Quantum bond vibrations in a C₂₀H₁₄ skeleton with one five-membered ring, one six-membered ring, one seven-membered ring and one eight-membered ring

In a Su–Schrieffer–Heeger model without Coulomb terms, 20 π electrons in all, each of spin ½, move on 20 carbon atoms, bonded along 1–2–3–4–5–6–7–8–9–10–11–1, 3–8, 6–17–16–15–14–13–12–7, 15–20–19–18–16. The one-electron matrix h has −t on each of the 23 bonds, and each t is the coordinate of its own untruncated oscillator, with the potential (t − 1)²/κ and the quantum ω. In units of an unstrained bond's hopping, κ = 0.6 and ω = 0.1. Enclose the ground energy E, counted from the free oscillators' zero-point energy.

Bounds are rounded outwards (lower ones down, upper ones up), and both terms of a bond's energy are rounded so as to lower it. The tables' gaps come from the printed numbers.

At t = 1, det(x + h) = x(x − 1)(x¹⁸ + x¹⁷ − 22x¹⁶ − 22x¹⁵ + 199x¹⁴ + 197x¹³ − 961x¹² − 931x¹¹ + 2688x¹⁰ + 2518x⁹ − 4399x⁸ − 3941x⁷ + 4007x⁶ + 3419x⁵ − 1744x⁴ − 1462x³ + 207x² + 231x + 26). The occupied Hückel levels are −2.448, −2.232, −1.824, −1.635, −1.439, −1.305, −1.000, −0.914, −0.611, 0, which before rounding give −26.815. A Lewis structure that doubles 1–11, 2–3, 4–5, 6–17, 7–8, 9–10, 12–13, 14–15, 16–18, 19–20, at t = 1.6, gives E ≤ −10·2.6 = −26.

At any geometry the electrons' energy is at least −tr|X|, with X = h − μ, and tr|X| ≤ tr(A + XA⁻¹X)/2 for every matrix A > 0. That is quadratic in the t's, so H lies above a set of softened harmonic oscillators. For μ = 0 and a diagonal A, each atom adds −A/2. A bond gains −ct², with c the mean of 1/A on its two atoms, and its ground energy is −c/(1 − κc) + (ω/2)(√(1 − κc) − 1).
A = 2.1, as in McClelland's bound, gives E ≥ −20·1.05 − 23(0.6667 + 0.0078) = −36.5135. Better, take A = 2 on the 14 atoms with two bonds and 2.4 on the six atoms with three bonds:
nine bonds of type 2–2: c = 1/2, 1 − κc = 7/10, energy −0.7143 − 0.0082
ten bonds of type 2–3: c = 11/24, 1 − κc = 29/40, energy −0.6322 − 0.0075
four bonds of type 3–3: c = 5/12, 1 − κc = 3/4, energy −0.5556 − 0.0067
So E ≥ −(14·2 + 6·2.4)/2 − 9·0.7225 − 10·0.6397 − 4·0.5623 = −36.3487.

From above, relaxing the bonds to t = 1 + κp, with p the bond order, moves the levels to −3.25, −2.99, −2.48, −2.26, −1.95, −1.79, −1.40, −1.22, −0.82, −0.12, at an elastic cost of 4.886. From the unrounded levels, that determinant gives E ≤ −31.654, and mixing in states with one phonon and one electron–hole pair gives E ≤ −31.730 (30 ms). The unrounded levels' HOMO–LUMO gap goes from 0.149 to 0.392. The tables give upper minus lower bound relative to the upper bound's gain over Hückel, here 4.915. The choice A = |X|, with μ at the Fermi level, makes the inequality exact at one geometry. At the relaxed one its diagonal is 1.79, 1.70, 2.06, 1.77, 1.77, 2.07, 2.04, 2.03, 1.71, 1.79, 1.73, 1.65, 1.79, 1.69, 2.04, 2.05, 1.60, 1.73, 1.80, 1.73. The first two rows are worked above, and the last bound is a separate certificate with a full matrix A.
A | E ≥ | gap
a number | −36.5135 | 97%
by number of bonds | −36.3487 | 94%
|X| with every t ≈ 1.35 | no bound: the oscillators are unstable | undefined
|X| at the relaxed geometry | no bound: the oscillators are unstable | undefined
optimized (30 ms) | −32.100 | 7.5%

The optimized A leaves frequencies of 0.33 to 0.86 times ω. Against the determinant it loses 0.446, 13% of that in the potential's minimum and 87% in zero-point energy, while the phonon admixture gains 0.076. Uncertified:
bonds | Hückel p | relaxed t | mean t in the lower bound
1–2 | 0.67 | 1.41 | 1.40
1–11 | 0.62 | 1.37 | 1.37
2–3 | 0.55 | 1.34 | 1.33
3–4 | 0.53 | 1.29 | 1.31
3–8 | 0.51 | 1.31 | 1.29
4–5 | 0.73 | 1.47 | 1.44
5–6 | 0.54 | 1.29 | 1.31
6–7 | 0.38 | 1.20 | 1.24
6–17 | 0.66 | 1.43 | 1.37
7–8 | 0.49 | 1.26 | 1.29
7–12 | 0.67 | 1.45 | 1.37
8–9 | 0.57 | 1.36 | 1.34
9–10 | 0.66 | 1.39 | 1.40
10–11 | 0.63 | 1.39 | 1.37
12–13 | 0.53 | 1.27 | 1.34
13–14 | 0.74 | 1.49 | 1.42
14–15 | 0.46 | 1.23 | 1.29
15–16 | 0.49 | 1.31 | 1.26
15–20 | 0.61 | 1.38 | 1.36
16–17 | 0.50 | 1.27 | 1.32
16–18 | 0.58 | 1.35 | 1.34
18–19 | 0.66 | 1.40 | 1.39
19–20 | 0.63 | 1.37 | 1.37

one change | range of relaxed t | E ≥, relaxed A | E ≥, optimized A | E ≤ | gap
ω = 0.03 | as above | unstable | −31.809 | −31.678 | 2.7%
ω = 0.3 | as above | unstable | −32.789 | −31.854 | 19%
ω = 0.5 | as above | unstable | −33.384 | −31.955 | 28%
ω = 1 | as above | unstable | −34.698 | −32.151 | 48%
κ = 0.1 | 1.04 to 1.08 | −27.730 | −27.719 | −27.633 | 11%
κ = 0.2 | 1.07 to 1.15 | −28.634 | −28.606 | −28.452 | 9.4%
κ = 0.3 | 1.11 to 1.23 | −29.531 | −29.485 | −29.270 | 8.8%
κ = 1.2 | 1.35 to 2.05 | unstable | −37.347 | −36.705 | 6.5%
κ = 1.5 | 1.40 to 2.34 | unstable | −40.019 | −39.227 | 6.4%